Weighted clusters for the spin-1 Heisenberg model on the J₁–J₂ body-centred cubic lattice, J = (1, 0.5)

Spins 1 sit on the infinite J₁–J₂ body-centred cubic lattice. Its 3D cell has one site (A), and A(1,0,0) is A shifted by (1,0,0) cells. Each cell's seven bonds form two symmetry classes:
class 1, J₁ = 1: A–A(1,0,0), A–A(0,1,0), A–A(0,0,1), A–A(1,1,1) (first neighbours, making a connected net)
class 2, J₂ = 0.5: A–A(1,1,0), A–A(1,0,1), A–A(0,1,1) (second neighbours, making separate nets)
H = Σ J Sᵢ·Sⱼ counts each bond once, with ħ = 1. Bound the ground-state energy per site, e.

Bounds are rounded outwards (lower ones down, upper ones up), and a tiny safety margin can shift even round values. Unless stated otherwise, gaps and percentages come from the printed numbers.

Let c₁, c₂ be the means of ⟨S·S⟩ over each class. Then e = 4c₁ + 1.5 c₂. Adding angular momenta shows 8c₁ ≥ −9 on an eight-arm star and 4c₁ + 2c₂ ≥ −4 on a tetrahedron (A, A(1,0,0), A(0,0,−1), A(0,−1,−1)). Multiplying by 0.125 and 0.75 and summing gives e ≥ −4.1250.

Any state bounds e from above. These repeat a unit along the given cell vectors, perhaps with commuting or disjoint gates on top, so that interval arithmetic can evaluate them on the infinite lattice.
optimized unit | repeated by | e ≤
two unentangled spins | (1,1,0) (1,0,1) (0,1,1) | −2.5 + 10⁻⁶
two spins with 14 commuting gates exp(−iθSᶻSᶻ), one a bond, in local axes | (1,1,0) (1,0,1) (0,1,1) | −2.8177
one 8-site cluster | (2,2,2) (1,0,−1) (0,2,0) | −2.6652
one 8-site cluster joined by two 3-site and one 2-site gate | (2,2,2) (1,0,−1) (0,2,0) | −2.7303

For Anderson's cluster bound, spread one cell's total couplings, 4 for c₁ and 1.5 for c₂, over the matching terms in a cluster, to make an operator W. Averaged over its symmetry copies, ⟨W⟩ = e in the ground state, so e ≥ λ for its lowest eigenvalue λ. The weights can be tuned, and other terms added with weights that cancel over equivalent places, since neither changes that average. These are six of 38 clusters tried with tuned weights, each the best trade-off of bound and simplicity in its size range, except V, picked as a weaker contrast:
I, a tetrahedron: A, A(1,0,0), A(0,0,−1), A(0,−1,−1)
II, a triangle with two of its 25 neighbours: A, A(1,0,0), A(0,0,−1), A(1,1,0), A(0,−1,−1)
III, a class-2 square with two of its 34 neighbours: A, A(1,1,0), A(1,0,−1), A(0,−1,−1), A(1,0,0), A(0,0,−1)
IV, a triangle with five of its 25 neighbours: A, A(1,0,0), A(0,0,−1), A(1,0,−1), A(1,1,0), A(0,−1,−1), A(1,0,1), A(−1,0,−1)
V, a class-2 square with two of its 34 neighbours and two further sites: A, A(1,1,0), A(1,0,−1), A(0,−1,−1), A(1,0,0), A(0,0,−1), A(2,0,1), A(−1,0,−2)
VI, a triangle with seven of its 25 neighbours: A, A(1,0,0), A(0,0,−1), A(1,0,−1), A(1,1,0), A(0,−1,−1), A(1,0,1), A(−1,0,−1), A(2,0,0), A(0,0,−2)

The table has certified lower bounds on e, with the number of free weights in brackets. The gap is from a row's best bound to the best trial state's energy, relative to that energy's magnitude, 2.8177.
cluster | sites | bonds by class | equal weights | tuned weights | added pair terms | added four-site terms | gap | seconds
I | 4 | 4+2 | −4.5001 | none free | none free | none free | 60% | <0.1
II | 5 | 6+3 | −4.0001 | −3.8334 (2) | −3.8334 (4) | none free | 36% | 0.2
III | 6 | 8+5 | −3.7001 | −3.5001 (1) | −3.5001 (2) | none free | 24% | 0.5
IV | 8 | 10+7 | −3.7662 | −3.3268 (6) | −3.2947 (16) | −3.2945 (33) | 17% | 2
V | 8 | 8+7 | −4.2827 | −3.5001 (2) | −3.5001 (4) | none free | 24% | 0.7
VI | 10 | 12+9 | −3.7067 | −3.2246 (4) | −3.1834 (14) | not run | 13% | 11
On VI, tuned weights close 54% of the gap from −3.7067 and added pair terms 4.6%.

Number the sites of VI from 1 to 10. Each row's terms share its weight evenly.
for | terms | equal weight | mean in a ground state of that W | tuned weight
c₁ | 1–2, 1–3, 2–4, 3–4 | 4/3 | 0.075 | 1.54
c₁ | 2–5, 2–6, 3–5, 3–6 | 4/3 | −1.010 | 1.5
c₁ | 2–7, 2–9, 3–8, 3–10 | 4/3 | −1.145 | 0.96
c₂ | 1–5, 1–6, 4–5, 4–6 | 2/3 | −0.727 | 0.63
c₂ | 1–7, 1–8, 4–9, 4–10 | 2/3 | −0.842 | 0.3
c₂ | 2–3 | 1/6 | 0.672 | 0.57
Equal weights let c₁ be −1.145 on 2–7 but 0.075 on the equivalent 1–2. Tuning gives these two terms the weights 0.24 and 0.39, and both means become −1.115 in a mixture of the tuned W's lowest states. For total Sᶻ = 4, 5, 6, 7, 8, W's lowest levels are −3.2247, −3.2247, −3.2247, −2.0587, −0.2747, and no other sector goes below the least of them. With these rounded weights, interval Cholesky factorization proves W ≥ −3.2247, so e ≥ −3.2247. The table's −3.2246 comes from a separate certificate, with the weights tuned to seven decimals.

That optimum still tells apart operators that the lattice makes equivalent. Added terms equalize the sets (a) and (b) in turn, each the best of up to four tried, using five of the ten further free weights.
set | added terms | mean just before its turn | weight
(a) | S·S on 1–4 | 1.000 | 0.158
(a) | S·S on 5–6 | 1.000 | 0.372
(a) | S·S on 5–7, 5–8, 5–9, 5–10, 6–7, 6–8, 6–9, 6–10 | 0.944 | −0.886
(a) | S·S on 7–9, 8–10 | 1.000 | 0.356
(b) | (S·S)² on 1–5, 1–6, 4–5, 4–6 | 1.000 | −0.185
(b) | (S·S)² on 1–7, 1–8, 4–9, 4–10 | 1.006 | 0.183
(b) | (S·S)² on 2–3 | 1.005 | 0.002
The six earlier weights are now 1.485, 1.622, 0.893, 0.868, 0.01, 0.622. With this rounding, W ≥ −3.1847, so e ≥ −3.1847, a gain of 0.04. With unrounded weights, the two steps bring 98% and 2% of the gain. The table's −3.1834 comes from a separate certificate, with all 14 free weights tuned to seven decimals.

The best lower bound is the table's entry for VI with added pair terms, whose certificate isn't printed. So −3.1834 ≤ e ≤ −2.8177, which is 0.3177 to 0.6834 below the unentangled state's −2.5.
uncertified mean | optimum of cluster VI | best trial state | difference × coefficient in e
c₁ | −1.1233 | −1.0609 | 0.2496
c₂ | 0.8732 | 0.9506 | 0.1161
The last column adds up to 0.3657, which is cluster VI's gap.

Retuning cluster IV, without added terms, at other values of J₂ gives these bounds, beside its uncertified means:
J₂ | e ≥ | c₁ | c₂
−0.1 | −5.0415 | −1.19 | 0.98
0.1 | −4.4572 | −1.19 | 0.97
0.3 | −3.8818 | −1.18 | 0.95
0.7 | −3.2588 | −0.33 | −0.92
0.9 | −3.8537 | −0.25 | −1.05
1.3 | −5.2025 | −0.17 | −1.16
Used as a trial state at another J₂, the original ground state has energy e + (3c₂)(J₂ − 0.5), which can't be below that row's bound. Since e ≤ −2.8177, J₂ = 0.7 gives c₂ ≥ (−3.2588 + 2.8177)/0.6 ≥ −0.736.